Bound states of a waveguide junction with three leads

· · · · · · · ↑ · ·
· · · · · · A B · ·
· · · C · D E · · ↑
← F · G H I J · K L
· M N O · · P Q R ·
· · · S · · · T · ·

The lettered columns are 1, 2, 1, 1, 1, 3, 1, 2 and 2 wide, and the rows, from the top, 2, 2, 2, 1 and 1 high. Each arrow continues its row or column to infinity. With hard walls, bound the eigenvalues λₙ of −∇² below the continuum.

Bounds are rounded outwards (lower ones down, upper ones up). Gaps and binding energies come from the printed numbers.

The leads are 1 and 2 wide, so the continuum's edge is π²/4 = 2.467401. Cutting off the leads and separating these pieces, with Neumann conditions on all sides that aren't entirely wall, can only lower any level that lies below the edge:

piece | size | hard on | levels/π²
A | 3×2 | left, top | (1/6)² + (1/4)² = 13/144; too high: (1/2)² + (1/4)² = 5/16
B, OS | 1×2 | right, bottom | too high: (1/2)² + (1/4)² = 5/16
CG | 1×4 | left, top | too high: (1/2)² + (1/8)² = 17/64
DE, KL | 4×2 | left, right | (1/4)² + 0 = 1/16; too high: (1/2)² + 0 = 1/4
F | 1×2 | right, top | too high: (1/2)² + (1/4)² = 5/16
H, QT | 1×2 | bottom, top | too high: 0 + (1/2)² = 1/4
IJ | 4×2 | right | (1/8)² + 0 = 1/64; (3/8)² + 0 = 9/64; too high: (1/8)² + (1/2)² = 17/64
MN, P | 3×1 | left, bottom | too high: (1/6)² + (1/2)² = 5/18
R | 2×1 | right, bottom | too high: (1/4)² + (1/2)² = 5/16

With five values below 1/4, at most five levels lie there. Hard walls around AEJP (3×7, with 58/441 and 85/441) prove at least two.

Cut each lead off. A hard wall at the cut raises the levels. A Robin wall with the coefficient κ = √(t − ε), where t is that lead's threshold, can only lower any level that lies below the energy ε. With ε at the edge, finite elements (Lehmann–Goerisch from below, Ritz from above) bracket the count:

lead kept, in widths | Robin levels ≥ | hard levels ≤ | count | time
0 | 0.8929, 1.596, 1.954, 2.404, 2.596 | 0.8932, 1.600, 2.409, 2.518 | 3 to 4 | 0.8 s
1/2 | 0.8929, 1.597, 2.122, 2.405, 2.597 | 0.8931, 1.598, 2.272, 2.406, 2.599 | 4 | 0.8 s
3/2 | 0.8929, 1.597, 2.174, 2.405, 2.597 | 0.8930, 1.598, 2.191, 2.406, 2.598 | 4 | 0.8 s

Putting ε at each level gives the lower bounds below, and trial tails that decay at the rate κ give the upper ones. Binding is the edge minus the upper bound.

n | widest lead's κ | lower | upper | binding/edge | gap/binding
1 | 1.254 | 0.892974 | 0.892981 | 63.8% | 0.00044%
2 | 0.9326 | 1.59739 | 1.59741 | 35.3% | 0.0023%
3 | 0.5339 | 2.18210 | 2.18223 | 11.6% | 0.046%
4 | 0.249 | 2.40534 | 2.40537 | 2.51% | 0.048%

So exactly four levels lie below the edge. The maps give the trial probabilities in percent (uncertified), with the sign of ψ, or ± where both signs matter.

n = 1, with under 1% in the leads:
 ·  ·  ·  ·  ·  7 <1  ·  ·
 ·  · <1  ·  4 44  ·  ·  ·
<1  · <1 <1  5 38  · <1 <1
<1 <1 <1  ·  ·  2 <1 <1  ·
 ·  · <1  ·  ·  · <1  ·  ·

n = 2, with under 1% in the leads:
  ·   ·   ·   ·   · +38  +1   ·   ·
  ·   ·  <1   ·  <1 +25   ·   ·   ·
 <1   ·  <1  −1  −4 −27   ·  <1  <1
 <1  <1  <1   ·   ·  −4  <1  <1   ·
  ·   ·  <1   ·   ·   ·  <1   ·   ·

n = 3, with 18% in the leads:
  ·   ·   ·   ·   ·  <1  <1   ·   ·
  ·   ·  <1   ·  <1  <1   ·   ·   ·
 <1   ·  <1  <1  <1  <1   · +34 +45
 <1  <1  <1   ·   ·  <1  <1  +3   ·
  ·   ·  <1   ·   ·   ·  <1   ·   ·

n = 4, with under 1% in the leads:
  ·   ·   ·   ·   · +13  +1   ·   ·
  ·   ·  <1   ·  −8 ±18   ·   ·   ·
 <1   ·  −1  −3  −9 ±37   ·  <1  <1
 <1  <1  <1   ·   · +10  <1  <1   ·
  ·   ·  <1   ·   ·   ·  <1   ·   ·